A ground-state bootstrap for a spin-½ chain with XYY, YYX, X and Z terms

Each site n ∈ ℤ has a spin ½, with Pauli matrices Xₙ, Yₙ, Zₙ, and

H = Σₙ [XₙYₙ₊₁Yₙ₊₂ + YₙYₙ₊₁Xₙ₊₂ − Xₙ − 2 Zₙ].

Without a trial state, bound ⟨Zₙ⟩ and the energy per site, e, in every translation-invariant ground state.

Bounds are rounded outwards (lower ones down, upper ones up). Widths and percentages come from the printed bounds.

A ground state is stationary and no local operator A can lower its energy, so ⟨[H, A]⟩ = 0 and ⟨A†[H, A]⟩ ≥ 0. Here

[H, Xₙ] = 2i(−2Yₙ − Xₙ₋₂Yₙ₋₁Zₙ − Xₙ₋₁ZₙYₙ₊₁ − Yₙ₋₁ZₙXₙ₊₁ − ZₙYₙ₊₁Xₙ₊₂),
[H, Yₙ] = 2i(2Xₙ − Zₙ + Yₙ₋₂Yₙ₋₁Zₙ + ZₙYₙ₊₁Yₙ₊₂),
[H, Zₙ] = 2i(Yₙ + Xₙ₋₂Yₙ₋₁Xₙ − Yₙ₋₂Yₙ₋₁Yₙ + Xₙ₋₁XₙYₙ₊₁ + Yₙ₋₁XₙXₙ₊₁ + XₙYₙ₊₁Xₙ₊₂ − YₙYₙ₊₁Yₙ₊₂).

A semidefinite program over locally translation-invariant density matrices on four spins gives only ⟨Zₙ⟩ ≥ −1. Each line adds one equation, or the real part of one inequality, rescaled and with its strings translated to the origin. It was picked for its gain and brevity, from up to 12 violated ones tried at that step. Its value at the previous optimum and the program's new bound follow. Any last steps that gained almost nothing are left out.
- A = X₁X₂ + iX₁Y₂ + iY₁X₂: ⟨X₁ + 10Z₁ − 4Z₁Z₂ + 2X₁X₂X₃ − 3X₁Y₂Y₃ − 3Y₁Y₂X₃ + X₁Y₂Y₃Z₄ + Z₁Y₂Y₃X₄⟩ ≥ 4 (was −14.00), and now ⟨Zₙ⟩ ≥ −0.146.
- A = X₁ + iY₁: ⟨X₁ + 4Z₁ − 3X₁Y₂Y₃ − 3Y₁Y₂X₃⟩ ≥ 4 (was 2.46), and now ⟨Zₙ⟩ ≥ −0.070.
- A = Y₁: ⟨2X₁ − Z₁ + Y₁Y₂Z₃ + Z₁Y₂Y₃⟩ = 0 (was 0.46), and now ⟨Zₙ⟩ ≥ −0.057.

Starting afresh from ⟨Zₙ⟩ ≤ 1:
- A = Y₁: ⟨2X₁ − Z₁ + Y₁Y₂Z₃ + Z₁Y₂Y₃⟩ = 0 (was −1.00), and now ⟨Zₙ⟩ ≤ 0.925.
- A = X₁Y₂: ⟨2X₁X₂ − 2X₁Z₂ − 2Y₁Y₂ − Z₁X₃ − X₁Y₂Z₃Y₄ + X₁Z₂Y₃Y₄⟩ = 0 (was −1.27), and now ⟨Zₙ⟩ ≤ 0.828.
- A = Y₁X₂: ⟨2X₁X₂ − 2Y₁Y₂ − 2Z₁X₂ − X₁Z₃ + Y₁Y₂Z₃X₄ − Y₁Z₂Y₃X₄⟩ = 0 (was −0.36), and now ⟨Zₙ⟩ ≤ 0.817.
- A = Y₁Z₂: ⟨X₁X₂ + 2X₁Z₂ + Y₁Y₂ − Z₁Z₂ + X₁X₃ − Y₁Y₃ + Y₁X₂Y₃X₄ − Y₁Y₂Y₃Y₄ + Y₁Y₂Z₃Z₄⟩ = 0 (was 0.27), and now ⟨Zₙ⟩ ≤ 0.814.

Starting afresh from e ≤ 2.575:
- A = X₁Y₂ + iY₁Y₂: ⟨3X₁ + 8Z₁ − 2Z₁X₂ − 4Z₁Z₂ − 5X₁Y₂Y₃ − 3Y₁Y₂X₃ + 2Z₁X₂Y₃Y₄⟩ ≥ 4 (was −13.75), and now e ≤ 0.228.
- A = 2X₂ + 2iY₂ + Z₁X₂: ⟨5X₁ + 10Z₁ + 8Z₁Z₂ − 13X₁Y₂Y₃ + 4Y₁X₂Y₃ − 15Y₁Y₂X₃ − 4Z₁Y₂Y₃X₄⟩ ≥ 16 (was −11.27), and now e ≤ −0.710.
- A = X₁ + 2iY₁: ⟨2X₁ + 5Z₁ − 3X₁Y₂Y₃ − 3Y₁Y₂X₃⟩ ≥ 4 (was 2.35), and now e ≤ −1.278.

The state may be averaged over complex conjugation and over the Pauli strings that commute with H, which settles many equations. With the remaining ones that fit the window (for single strings A within it), and the inequalities of all A on k adjacent spins, the bounds are as follows. Widths are those of e, relative to the estimate |e| ≈ 2.52966 from the trial state below.

spins | k | equations | ⟨Zₙ⟩ | e | width / |e| | time
3 | 1 | 1 | −0.273 to 0.927 | −2.966 to −1.301 | 66% | 0.06 s
4 | 2 | 5 | 0.180 to 0.813 | −2.575 to −1.761 | 32% | 0.2 s
5 | 3 | 22 | 0.737 to 0.785 | −2.53568 to −2.438 | 3.9% | 2 s
6 | 3 | 94 | 0.749 to 0.7825 | −2.53567 to −2.453 | 3.3% | 32 s

A matrix-product state of bond dimension 32 has ⟨Zₙ⟩ = 0.7815 and proves e ≤ −2.52966. On five spins:

conditions | ⟨Zₙ⟩
equations only | −0.785 to 0.785
equations, k = 1 | 0.437 to 0.785
equations, k = 2 | 0.551 to 0.785
equations, k = 3 | 0.737 to 0.785
e ≤ −2.52966 only | 0.731 to 0.821
equations, k = 3, e ≤ −2.52966 | 0.7735 to 0.7826

The interval from commutators, of width 0.048, is 1.9 times narrower than the one from the trial energy, of width 0.090. On five spins positivity alone gives e ≥ −2.53573, and commutators raise that to −2.53568, closing about 0.8% of its gap to −2.52966. Without a trial state, the best bounds are 0.749 ≤ ⟨Zₙ⟩ ≤ 0.7825 and −2.53567 ≤ e ≤ −2.453. They come from the first table's row for six spins. The programs' certificates are not printed.